Bounds on the spin states of two spin-1/2 ions joined by two ligands at 105°

The cluster has six orbitals and 10 electrons, with model parameters in eV:
- ions A and B: orbital d₁ at ε = 1; U = 4
- ligands L and M: orbitals x and y at ε = −6; U = 3, J = 0.6
Each atom has Σ εᵢnᵢ + U Σ nᵢ↑nᵢ↓, plus Kanamori's (U − 5J/2)nᵢnⱼ − 2J Sᵢ·Sⱼ + J(c†ᵢ↑c†ᵢ↓cⱼ↓cⱼ↑ + h.c.) for each pair of its orbitals. The hopping −t Σσ (c†ᵢσ cⱼσ + h.c.) has t = 0.79 for A(d₁)–L(x) and A(d₁)–M(x); t = −0.79 for B(d₁)–L(x) and B(d₁)–M(x); t = 0.61 for A(d₁)–L(y), B(d₁)–L(y), A(d₁)–M(y) and B(d₁)–M(y); t = 0.1 for A(d₁)–B(d₁).

E(S) is this finite model's lowest energy with total spin S, measured from −22 eV, the rounded minimum without hopping. Which spin is lowest, and how much of the Hilbert space does a proof need?

Bounds are rounded outwards (lower ones down, upper ones up, after a tiny safety margin that can shift even round values). Differences and percentages come from the printed numbers.

Write n(s) for an atom with n electrons and spin s. The atomic multiplets used below are
- A and B: 0(0) at 0; 1(1/2) at 1; 2(0) at 6
- L and M: 2(1) at −10.8; 2(0) at −9.6 and −8.4; 3(1/2) at −12; 4(0) at −12

Sort the states of spin S into classes by the multiplet on each atom, merging classes that differ by a symmetry of the bond pattern. If a state's parts have lengths xₖ, then ⟨H⟩ ≥ Σ fₖxₖ² − 2Σ τₖₗxₖxₗ, where fₖ is class k's atomic energy and τₖₗ, for l < k, is the norm of the hopping between two classes. So this comparison matrix's lowest eigenvalue bounds E(S) from below. The matrix has six classes for S = 0 and four classes for S = 1. Hopping within a class lowers f by the amount shown.

class | A L M B | f | τ to earlier rows, S = 0 | τ to earlier rows, S = 1 | x² at the bound, S = 0 | true weight
1 | 1(1/2) 4(0) 4(0) 1(1/2) | 0 | – | – | 0.788 | 0.861
2 | 2(0) 4(0) 4(0) 0(0) | 4 | 0.200 to 1 | no such state | 0.040 | 0.009
3 | 2(0) 4(0) 3(1/2) 1(1/2) | 5 | 2.00 to 1, 2.00 to 2, 0.100 within | 2.00 to 1, 0.100 within | 0.165 | 0.127
4 | 2(0) 3(1/2) 3(1/2) 2(0) | 10 | 1.58 to 3 | 1.58 to 3 | 0.003 | 0.002
5 | 2(0) 4(0) 2(1) 2(0) | 11.2 | no such state | 1.41 to 3 | – | –
6 | 2(0) 4(0) 2(0) 2(0) | 12.4 | 1.41 to 3 | no such state | 0.002 | 0.001
7 | 2(0) 4(0) 2(0) 2(0) | 13.6 | 1.41 to 3 | no such state | 0.002 | 0.0002

With their entries unrounded, the matrices' lowest eigenvalues are at least −0.958 and −0.758. Next, keep all states below a cut in f. Alone they give an upper bound. Keeping their coupling to the rest, whose own block is replaced by floors from its comparison matrix, gives a lower bound. For S = 0 the cuts keep 1 and 11 of 21 states. The last row is a verified diagonalization, and the others took 0.05 s in all.

method | E(0) | E(1)
classes by charge alone | ≥ −0.942 | ≥ −0.758
classes by multiplet | ≥ −0.958 | ≥ −0.758
cut at 1 eV | [−0.958, 0.001] | [−0.758, 0.001]
cut at 6 eV | [−0.781, −0.735] | [−0.735, −0.696]
all states | [−0.7805, −0.7804] | [−0.7347, −0.7346]

For S = 0 the multiplet bound misses the last row's upper end by 0.1776 eV, or 23% of |E(0)|, which measures the gain from hopping. Making the true state's couplings between classes all negative changes nothing, so the slack comes from its parts not attaining the norms and floors. Finer classes needn't help: for S = 0, splitting the charge classes by multiplet lowers the bound. The ground state is a singlet, and the triplet is 45.7 to 45.9 meV higher. Given its upper bound, the rows down to classes by charge alone already exclude the other spin shown.

With every hopping scaled, the bound by multiplet and a numerical eigenvector give these brackets.

factor | E(0) | E(1) | width/|E(0)|
0.25 | [−0.0524, −0.0505] | [−0.04983, −0.04947] | 3.8%
0.5 | [−0.220, −0.201] | [−0.1976, −0.1945] | 9.5%
1.5 | [−2.188, −1.668] | [−1.598, −1.530] | 31%
2 | [−3.718, −2.783] | [−2.630, −2.499] | 34%